Completing the square for HeH₈⁹⁺ as a centred square prism

Nucleus 1 (charge 2) is at (0,0,0); nuclei 2–5 (charge 1) are at height z = 1.2, 0.84 from the z axis, at azimuths 0°, 90°, 180° and 270°; nuclei 6–9 (charge 1) are at height z = −1.2, 0.84 from the z axis, at azimuths 0°, 90°, 180° and 270°. They are held fixed. An electron in ℝ³, at distances r₁, …, r₉ from them, has H = −½Δ − 2/r₁ − 1/r₂ − … − 1/r₉ in atomic units. We bound its ground energy E from below by an inequality that holds point by point.

Bounds are rounded outwards (lower ones down, upper ones up), and the proved floor on W also leaves a small margin. Gaps, and the percentages of them closed, come from the printed numbers.

For any real vector field F, ‖∇ψ + Fψ‖² ≥ 0 shows that E is at least the infimum of W = V + ½div F − ½|F|², V being H's potential. With unit vectors uᵢ pointing away from the nuclei, div uᵢ = 2/rᵢ. So F = 2u₁ + u₂ + u₃ + u₄ + u₅ + u₆ + u₇ + u₈ + u₉ cancels V exactly, but reaches |F| = 10 far away and proves only E ≥ −50.

The point group D₄h makes the sites within {2–9} equivalent. The distances are
site | to 1 | to 2–9
1 | – | 1.46 (×8)
2 | 1.46 | 1.19 (×2), 1.68, 2.4, 2.68 (×2), 2.93

Keep those cusps but let F = Σ fᵢuᵢ weaken with tᵢ = rᵢ/(rᵢ + 1.5). Then V + ½div F = Σ [(fᵢ − Zᵢ)/rᵢ + ½uᵢ·∇fᵢ], Zᵢ being the charges. Tuning the coefficients, and then searching among round ones nearby, gives
f₁ = 2 − 0.5t₁ + 4.5t₁² + 4.5t₁(t₂+t₃+t₄+t₅+t₆+t₇+t₈+t₉),
f₂ = 1 − 3t₂ − 5.5t₂² + 3.5t₂t₁ − 0.5t₂t₄ − 0.5t₂(t₇+t₉) + 0.5t₂t₈,
and the others by symmetry. Far away every t is 1, so Σ fᵢ = 42 + 8×(−5) = 2 and W = −2. At some nearer points, in floating point, with W from the two rounded columns before it:
point | all tᵢ | all fᵢ | V + ½div F | ½F² | W
midway 2–3 | 0.47 0.28 0.28 0.47 0.47 0.62 0.62 0.65 0.65 | 11.35 0.02 0.02 −1.07 −1.07 −2.26 −2.26 −2.52 −2.52 | −5.862 | 1.379 | −7.241
midway 1–2 | 0.33 0.33 0.43 0.48 0.43 0.55 0.58 0.59 0.58 | 8.17 −0.37 −1.00 −1.39 −1.00 −1.96 −2.16 −2.36 −2.16 | −6.358 | 1.074 | −7.432
midway 2–4 | 0.44 0.36 0.36 0.36 0.36 0.63 0.63 0.63 0.63 | 10.57 −0.40 −0.40 −0.40 −0.40 −2.39 −2.39 −2.39 −2.39 | −6.362 | 1.168 | −7.530
midway 2–6 | 0.36 0.44 0.53 0.58 0.53 0.44 0.53 0.58 0.53 | 9.13 −1.10 −1.74 −2.16 −1.74 −1.10 −1.74 −2.16 −1.74 | −5.194 | 2.323 | −7.517
midway 2–7 | 0.28 0.47 0.47 0.54 0.54 0.47 0.47 0.54 0.54 | 7.41 −1.41 −1.41 −2.00 −2.00 −1.41 −1.41 −2.00 −2.00 | −5.466 | 2.219 | −7.685
At a nucleus W stays finite, but can depend on the direction of approach: −7.57 at 1 and −6.62 ± 0.88 at 2. The lowest value that a search finds is −7.739, at the distances 1.7, 0.96, 0.97, 0.96, 0.96, 3.0, 3.0, 3.0, 3.0 from the nuclei. Points prove nothing between them, so interval arithmetic covers space, up to symmetry, with about 400000 boxes, and proves W ≥ −7.75 in all of them and beyond. Hence E ≥ −7.75.

W is concave in the coefficients, so tuning them is a convex problem. The proved floors below come from unrounded coefficients, tuned with a penalty on their size and a margin far away to spare boxes; the last column is the optimum without those, on sample points and uncertified. If ten million boxes give no proof, the penalty is raised, and the table counts only the last try. Gaps are measured from the top of −7.4881 ≤ E ≤ −7.4802, which 18 Sturmian shells give in 6.1 s.
terms in fᵢ | coefficients | E ≥ | gap/(−E) | boxes | time | optimum
tᵢ | 2 | −9.39 | 26% | 2000 | 0.6 s | −9.30
up to tᵢ² | 4 | −8.87 | 19% | 10000 | 0.9 s | −8.83
up to tᵢ⁴ | 8 | −7.84 | 4.8% | 1000000 | 5.3 s | −7.80
up to tᵢ², tᵢtⱼ | 11 | −7.578 | 1.3% | 8000000 | 116 s | −7.570
up to tᵢ³, tᵢtⱼ | 13 | −7.578 | 1.3% | 1000000 | 19 s | −7.542
up to tᵢ⁴, tᵢtⱼ, tᵢ²tⱼ, tᵢtⱼ² | 29 | −7.5 | 0.26% | 9000000 | 155 s | −7.490
Row 5's own tuning proved only −7.61, so it shows the floor of an earlier field in its family.

From the optimum −8.83, two more powers of tᵢ close 76% of the gap, and the products tᵢtⱼ instead close 93%. In the second row, 68% of the optimum's Lagrange multipliers sit within 0.075 of {2–9}, where W swings over −7.57 ± 1.26 with the direction. With the products that swing is ± 0.44. Leaving out one product and its symmetric partners lowers the optimum −7.570 to −7.700 for t₁t₂ (1.46 apart) and −7.588 for t₂t₄ (1.68 apart), but widens the fourth row's optimal gap by under a fifth for t₂t₃ (1.19 apart), t₂t₆ (2.4 apart), t₂t₇ (2.68 apart) or t₂t₈ (2.93 apart).